Particular solutions in a notched octagon

The vertices are A(0, 0), B(3, 0), C(8, 2), D(9, 3), E(6, 6), F(3, 2), G(3, 7) and H(1, 7), anticlockwise. Enclose the lowest eigenvalues of the continuum −∇² with hard walls.

Bounds are rounded outwards (lower ones down, upper ones up), and the relative error ε is rounded up.

In polar coordinates about a corner, with θ = 0 on the next side and continuous across the polygon, write [ν] = J_ν(1.12r) sin νθ. If ν is a multiple of 180°/angle, this vanishes on both adjacent sides. The sum u of the terms below solves −∇²u = 1.12²u exactly, and is fitted to be small on the walls. Every fit starts from an accurate finite-element estimate of the level.

corner | angle | terms | r, θ at (6, 3) | value there
A | 81.87° | 2.25[2.199] | 6.708, 26.6° | −0.516
B | 158.20° | −1.29[1.138] − 1.57[2.276] − 1.04[3.413] | 4.243, 23.2° | −0.586
C | 156.80° | 0.85[1.148] − 2.87[2.296] + 1.83[3.444] | 2.236, 108.4° | 1.437
D | 90° | 0.44[2] | 3.000, 45.0° | 0.208
E | 81.87° | −0.59[2.199] | 3.000, 36.9° | −0.276
F | 323.13° | 0.26[0.557] − 0.13[1.114] + 0.52[1.671] − 0.81[2.228] + 0.8[2.785] − 0.38[3.342] | 3.162, 288.4° | 0.996
G | 90° | −0.5[2] | 5.000, 126.9° | −0.070
H | 98.13° | 0.8[1.834] − 0.42[3.669] | 6.403, 59.5° | −0.190

side | u at its midpoint, corner by corner | proved bound on its size along the side
AB | −0.227 + 0.049 + 0.128 + 0.022 + 0.022 = −0.006 | 0.033
BC | −0.207 + 0.048 + 0.042 + 0.134 − 0.095 + 0.073 = −0.005 | 0.028
CD | 0.3165 + 0.0518 − 0.0398 − 0.3564 − 0.0606 + 0.1000 = 0.0115 | 0.017
DE | 0.475 + 0.467 − 0.711 − 0.011 − 0.081 − 0.117 = 0.022 | 0.038
EF | −0.6777 − 0.2073 + 0.6959 − 0.0037 + 0.1671 + 0.0259 = 0.0002 | 0.015
FG | −0.3658 + 0.6185 − 0.6718 − 0.1191 + 0.2234 + 0.3192 = 0.0044 | 0.019
GH | −0.0934 − 0.4430 + 0.4551 + 0.0338 + 0.0797 − 0.0276 = 0.0046 | 0.017
HA | 0.623 − 0.522 + 0.101 − 0.159 + 0.028 − 0.052 = 0.019 | 0.027

On the disc of radius 1.65 about (6, 3), the angular mean of u is 1.003 J₀(1.12r), whose square integrates to 1.003²π×1.65²(J₀² + J₁²), with J₀ = 0.312 and J₁ = 0.582 at the rim. So ‖u‖ ≥ 1.93. Then ε = (wall maximum)√area/‖u‖ ≤ 0.038√35.5/1.93 ≤ 0.12, and Moler–Payne puts a level between 1.12²/(1 ± ε), in [1.12, 1.43]. It is λ₁, since finite elements prove λ₂ ≥ 1.55. Longer sums, with the wavenumber refitted, give:

terms | relative error ε | lower | upper | time
24 | 0.090 | 1.15 | 1.38 | 0.4 s
32 | 0.0078 | 1.250 | 1.271 | 0.6 s
40 | 0.0015 | 1.2585 | 1.2624 | 0.7 s
48 | 0.00018 | 1.26022 | 1.26068 | 0.8 s

With one corner left out and all 40 terms placed at the others, ε is useless without F (ν = 0.557), 0.041 without C (ν = 1.148), 0.011 without B (ν = 1.138), 0.0072 without E (ν = 2.199), 0.0030 without H (ν = 1.834), 0.0017 without G (ν = 2), 0.0015 without D (ν = 2) and 0.00078 without A (ν = 2.199).

Higher levels are enclosed in the same way, and numbered by finite-element bounds on their neighbours.

level | the one before ≤ | the next ≥ | ε, 48 terms | enclosure
2 | 1.27 | 2.19 | 0.00071 | 1.5956 to 1.5979
3 | 1.60 | 2.41 | 0.0015 | 2.2425 to 2.2493
4 | 2.25 | 3.16 | 0.0013 | 2.4498 to 2.4563